Four-photon Rabi model with a Kerr term: can a converged truncation be trusted?

A doublet (σz = ±1, σ₊ = σ₋† = |↑⟩⟨↓|) couples to an untruncated oscillator a. In units of a's quantum,
H = a†a + 2.5σz + 0.0072a†²a² + 0.004(a⁴ + a†⁴)(σ₊ + σ₋).
Among the states that H connects to |2,↓⟩ (two quanta), the lowest level seems to settle when a few are kept. Is that plateau the sector's ground energy?

Bounds are rounded outwards (lower ones down, upper ones up).

a⁴σ₊ annihilates |2,↓⟩, and a†⁴σ₊ and a†⁴σ₋ alternately generate |2,↓⟩, |6,↑⟩, |10,↓⟩, |14,↑⟩, |18,↓⟩, …. In this chain d(n) = ⟨n|H|n⟩ and β(n) = ⟨n−1|H|n⟩², counting sites from 0.
|8j+2,↓⟩: d(2j) = (8j+2) − 2.5 + 0.0072(8j+2)(8j+1) = 0.4608j² + 8.1728j − 0.4856, β(2j) = 0.000016(8j+2)(8j+1)(8j)(8j−1).
|8j+6,↑⟩: d(2j+1) = (8j+6) + 2.5 + 0.0072(8j+6)(8j+5) = 0.4608j² + 8.6336j + 8.716, β(2j+1) = 0.000016(8j+6)(8j+5)(8j+4)(8j+3).
Thus d = −0.4856, 8.716, 8.148, 17.8104, 17.7032, 27.8264, 28.18, 38.764, … and β = 0, 0.00576, 0.08064, 0.384384, 1.17504, 2.80896, 5.7408, 10.52352, ….

Cut after sites 1, 2, 3, 4, 6 and 8, the chain gives the upper bounds −0.48622593, −0.48622657, −0.48622657, −0.48622657, −0.48622657 and −0.48622657.

Further along, a flat wave of alternating sign has about this energy:
n | (d(n) + d(n+1))/2 | β(n+1) | β(n+2) | mean d minus both √β
4 | 22.7648 | 2.80896 | 5.7408 | 18.7
20 | 134.2272 | 815.44512 | 981.19296 | 74.3
100 | 1576.2752 | 428338.83456 | 445534.89024 | 254
400 | 20116.7552 | 106042131.00096 | 107103539.63904 | −530
2000 | 469207.3152 | 65683577899.78176 | 65814969653.07264 | −43625

Far out, d grows as 0.4608j² and √β as 0.256j². Put the amplitudes 1, −1, … on the 20 sites from n = 2j, which have 19 links between them. The energy is (Σd − 2Σ√β)/20:
j | Σd | Σ√β ≥ | energy ≤
50 | 36691.648 | 14783.44 | 356.3
250 | 639853.248 | 316473.04 | 345.4
500 | 2430605.248 | 1240785.04 | −2548.2
1000 | 9468109.248 | 4913409.04 | −17935.4
5000 | 231656141.248 | 121846401.04 | −601833.0
Its leading term is (0.4608 − 38·0.256/20)j² ≈ −0.0256j², which tends to −∞. So H has no lower bound in this sector, and −0.48622657 is not a ground-state energy.

Longer cuts give −0.48622657 after site 300, −999.61 after site 500 and −8179 after site 1000.